A particle in a heptomino

· · A B C
D E F · ·
G · · · ·

A to G are unit squares. Bound the lowest eigenvalue λ of the continuum −∇² in the lettered region, with ψ = 0 on its walls. Which shared edges matter most to the lower bound?

Bounds are rounded outwards (lower ones down, upper ones up). Gaps and losses come from the printed bounds.

Enlarging the region lowers λ, so the enclosing 5×3 box gives λ ≥ π²(1/25 + 1/9) ≥ 1.491. Rounding it into a disc of the same area 7 also lowers it (Faber–Krahn), so λ ≥ 2.4048²π/7 ≥ 2.595. Along a wall-to-wall chord of length ℓ, the kinetic energy is at least π²/ℓ² per unit probability. Summed over the axis-parallel chords through a point, 1/ℓ² is 1/9 + 1/4 = 13/36 in A, D and F; 1/9 + 1 = 10/9 in B, C and E; 1/4 + 1 = 5/4 in G. So λ ≥ 13π²/36 ≥ 3.564.

The inscribed 3×1 rectangle ABC gives λ ≤ 10π²/9 ≤ 10.97. A better trial state mixes the normalized ground states of four rectangles, each extended by zero: u₁ on ABC (3×1, level 10.97), u₂ on DEF (3×1, level 10.97), u₃ on AF (1×2, level 12.34) and u₄ on DG (1×2, level 12.34). Where they overlap, (∫uᵢuⱼ, ∫∇uᵢ·∇uⱼ) is (0.214, 0.767) for u₁u₃, u₂u₃ and u₂u₄. These are rounded to the safe side, and ψ = 6u₁ + 10u₂ + 7u₃ + 4u₄ has ∫ψ² ≥ 266.056 and ∫|∇ψ|² ≤ 2527.188, so λ ≤ 9.499.

Hersch's method gives each shared edge its own number p, and adds p∫ψ² over that edge to the energy on one side and −p∫ψ² on the other, which changes nothing in total. Each square then separates into intervals with these Robin coefficients at their ends (∞ at walls), and λ is at least the lowest square's level. The table gives each interval's two coefficients and its ground state, with rounded constants and coordinates measured within the square, and adds up the exact levels, each rounded down.

square | x ends: ground state | y ends: ground state | level ≥
A | (∞, 1.6): sin(2.20x) | (0, ∞): cos(πy/2) | 4.83 + 2.46 = 7.29
B | (−1.6, 1.7): sinh(1.60(1−x) + 1.7) | (∞, ∞): sin(πy) | −2.55 + 9.86 = 7.31
C | (−1.7, ∞): sinh(1.55(1−x)) | (∞, ∞): sin(πy) | −2.42 + 9.86 = 7.44
D | (∞, −0.1): sin(1.50x) | (1.7, ∞): sin(2.22(1−y)) | 2.26 + 4.94 = 7.20
E | (0.1, −1.5): cosh(1.61x + 0.062) | (∞, ∞): sin(πy) | −2.60 + 9.86 = 7.26
F | (1.5, ∞): sin(2.17(1−x)) | (∞, 0): sin(πy/2) | 4.72 + 2.46 = 7.18
G | (∞, ∞): sin(πx) | (∞, −1.7): sinh(1.55y) | 9.86 − 2.42 = 7.44

Hence λ ≥ 7.18, set by F. Subdividing tightens this. Each row below uses the optimal p on its grid for the lower bound, and Rayleigh–Ritz with piecewise biquadratic functions for the upper one. Graded parts grow as 1:3:5:… from both ends.

parts per side | numbers p | functions | lower | upper | gap/upper | time
1 | 6 | 13 | 7.26 | 8.73 | 17% | 8 ms
2 equal | 40 | 81 | 7.77 | 8.59 | 9.5% | 10 ms
4 equal | 192 | 385 | 8.13 | 8.51 | 4.5% | 30 ms
8 equal | 832 | 1665 | 8.32 | 8.49 | 2.0% | 0.1 s
8 graded | 832 | 1665 | 8.387 | 8.471 | 0.99% | 0.1 s
16 graded | 3456 | 6913 | 8.444 | 8.468 | 0.28% | 0.6 s

The certificate's 7.18 closes 74% of the gap between the chords' 3.564 and the upper bound 8.468.

The undivided squares give 7.263 with optimal p. Here one edge at a time is held at p = 0, a plain Neumann cut, and the others are re-optimized.

edge | size of its best p | λ ≥ | loss
A–B | 1.62 | 6.097 | 1.166
E–F | 1.50 | 6.109 | 1.154
D–G | 1.75 | 6.980 | 0.283
B–C | 1.75 | 7.215 | 0.048
A–F | 0.03 | 7.221 | 0.042
D–E | 0.10 | 7.258 | 0.005

The largest p, 1.75 at B–C (tied with one other), isn't the most needed: its two squares hold 10% of the best trial state, and those of A–B hold 43%.